The ground-state spin of Ni₆Fe₆ as a trivalent cage of 2 triangles, 4 quadrilaterals and 2 heptagons

Sites 1…6 are Ni²⁺ (s = 1); sites 7…12 are Fe³⁺ (s = 5/2). H = Σ J Sᵢ·Sⱼ over 18 bonds (model values, cm⁻¹):
J = 20 on 1–11, 2–10, 5–8, 6–7, 7–8, 7–12, 8–9, 9–10, 9–12, 10–11, 11–12
J = 8 on 1–2, 1–3, 2–3, 3–4, 4–5, 4–6, 5–6
Without diagonalizing, which total spin from 0 to 21 has the least energy E(S)? M is the total Sᶻ.

Bounds, including those in the coupled state's steps, are rounded outwards (lower ones down, upper ones up) unless marked “about”. Differences and the percentage come from the printed bounds.

Lieb–Mattis fails on the loop 1–2–3–1, with its 3 antiferromagnetic bonds. A best collinear state turns 2, 3, 5, 7, 9, 11 down and frustrates 2–3, 4–6, for an energy −1131 + 2×16 = −1099 and |M| = 0.

S(A) sums the spins on the sites A, and a ⊗ b → c gives the sizes of two spins and of their sum. In a coupled state Sᵢ acts as gᵢS(A) (projection theorem), with g = 1 at first. Joining A to B adds the energy K times the product S(A)·S(B), where K = Σ J gᵢgⱼ over the bonds between them:
  Align S(1,6,8,12) to 7: g = 1/7 for s = 1 and 5/14 for s = 5/2.
  Align S(2,5,9,11) to 7: g = 1/7 for s = 1 and 5/14 for s = 5/2.
  S₃ with S₄, 1 ⊗ 1 → 0: product (0 − 2 − 2)/2 = −2, K = 8, energy −16.
  S(1,6,8,12) with S₇, 7 ⊗ 5/2 → 9/2: product (24.75 − 56 − 8.75)/2 = −20, K = 20×(1/7) + 2×20×(5/14) = 120/7, energy −2400/7; g scales by (56 − 20)/24.75 = 16/11 and −5/11.
  S(1,6,7,8,12) with S₁₀, 9/2 ⊗ 5/2 → 7: product (56 − 24.75 − 8.75)/2 = 11.25, K = 0, energy 0; g scales by (24.75 + 11.25)/56 = 9/14 and 5/14.
  S(1,6,7,8,10,12) with S(2,5,9,11), 7 ⊗ 7 → 0: product (0 − 56 − 56)/2 = −56, K = 2×8×(72/539)×(1/7) + 20×(72/539)×(5/14) + 20×(1/7)×(180/539) + 3×20×(180/539)×(5/14) + 20×(1/7)×(5/14) + 2×20×(5/14)×(5/14) > 15.4921, energy < −867.55.
So min E ≤ −16 − 2400/7 − 867.55 < −1226.4, with S = 0. A matrix-product state certifies E(0) ≤ −1260.8. Any sector with a lower bound above that is out.

Split H − 66M into solvable pieces, whose minima add up to a lower bound. M′ is a piece's own M:
  −3 S₁·S₂ is least at 1 ⊗ 1 → 2: 3×(−1) = −3; likewise S₅·S₆
  8 S₁·S₃ − 16M′ is least at 1 ⊗ 1 → 1: 8×(−1) − 16×1 = −24; likewise S₂·S₃, S₄·S₅ and S₄·S₆
  8 S₃·S₄ − 34M′ is least at 1 ⊗ 1 → 2: 8×1 − 34×2 = −60
  8.5 S₇·S(6,12) − 17M′ is least at 5/2 ⊗ 7/2 → 1: 8.5×(−11.25) − 17×1 = −112.625; likewise S₈·S(5,9), S₁₀·S(2,9) and S₁₁·S(1,12)
  0.5 S₇·S(6,8,12) is least at 5/2 ⊗ 6 → 7/2: 0.5×(−17.5) = −8.75; likewise S₈·S(5,7,9), S₁₀·S(2,9,11) and S₁₁·S(1,10,12)
  S₉·S(8,10) is least at 5/2 ⊗ 5 → 5/2: −15; likewise S₁₂·S(7,11)
  2 S₉·S(8,10,12) is least at 5/2 ⊗ 15/2 → 5: 2×(−21.25) = −42.5; likewise S₁₂·S(7,9,11)
  11 S(1,10)·S(2,11) − 33M′ is least at 7/2 ⊗ 7/2 → 2: 11×(−12.75) − 33×2 = −206.25; likewise S(5,7)·S(6,8)
  8 S(7,9)·S(8,12) − 16M′ is least at 5 ⊗ 5 → 1: 8×(−29) − 16×1 = −248; likewise S(9,11)·S(10,12)
Bonds in several pieces get their full J: 11 − 3 = 8 on 1–2; 11 + 8.5 + 0.5 = 20 on 1–11; 11 + 8 + 2×0.5 = 20 on 7–8; 8.5 + 8 + 2 + 1 + 0.5 = 20 on 7–12; 2×8 + 2×2 = 20 on 9–12 (and bonds equivalent by symmetry). The pieces' fields total 33 + 17 + 16 = 66 on 1, 2, 5, 6, 7, 8, 10, 11; 34 + 2×16 = 66 on 3, 4; 2×17 + 2×16 = 66 on 9, 12. The sum is −2×3 − 4×24 − 60 − 4×112.625 − 4×8.75 − 2×15 − 2×42.5 − 2×206.25 − 2×248 = −1671, so at M = S, E(S) ≥ −1671 + 66S. That reaches −1260.8 at S ≈ 6.22, and excludes S ≥ 7.

A moment bound minimizes ⟨H⟩ requiring only ⟨O†O⟩ ≥ 0 for spin polynomials O of a given degree (at degree 3, scalars and vectors on connected sites), and that S² acts as S(S+1) in the moments used. Optimality adds two facts about a sector's lowest state: ⟨[H, Sᵢ·Sⱼ×Sₖ]⟩ = 0, and ⟨[O, [H, O]]⟩ ≥ 0 for O = Σ c Sᵢ·Sⱼ. Certified bounds on E(S) (costs are for S = 0), with a dash where one wasn't run:
S | multiplets | degree 1 (21 moments, <0.1 s) ≥ | degree 2 (612, 0.7 s) ≥ | + optimality (612, 1 s) ≥ | + degree 3 (2508, 9 s) ≥ | trial ≤
0 | 61,225 | −1612.6 | −1264.1 | −1263.0 | −1261.1 | −1260.8
1 | 176,313 | −1607.1 | −1257.9 | −1256.7 | −1253.8 | −1252.8
2 | 270,710 | −1596.0 | −1245.3 | – | – | –
3 | 334,912 | −1579.3 | −1226.5 | – | – | –
4 | 364,725 | −1557.1 | −1201.1 | – | – | –
5 | 361,515 | −1529.3 | −1166.4 | – | – | –
6 | 331,278 | −1493.3 | −1121.3 | – | – | –
The spins not listed are already excluded.

Degree 1 removes none; degree 2 removes S = 1 to 6. E(0) is enclosed to 0.3 cm⁻¹ (0.024% of 1260.8). So the ground state has S = 0, as the collinear state suggests. The lowest level of another spin lies between −1253.8 + 1260.8 = 7 and −1252.8 + 1261.1 = 8.3 cm⁻¹ higher. In H − hM, no higher spin crosses before h = 7 cm⁻¹, about 7.5 T at g = 2 (0.9337 cm⁻¹ per tesla).

Uncertified, symmetrized ⟨Sᵢ·Sⱼ⟩ at S = 0 in the last relaxation (trial state in brackets), for one bond of each symmetry class: −1.15 (−1.15) on 1–2, −0.15 (−0.15) on 1–3, −3.08 (−3.08) on 1–11, −1.96 (−1.96) on 3–4, −7.11 (−7.10) on 7–8, −6.92 (−6.92) on 7–12, −6.93 (−6.93) on 9–12.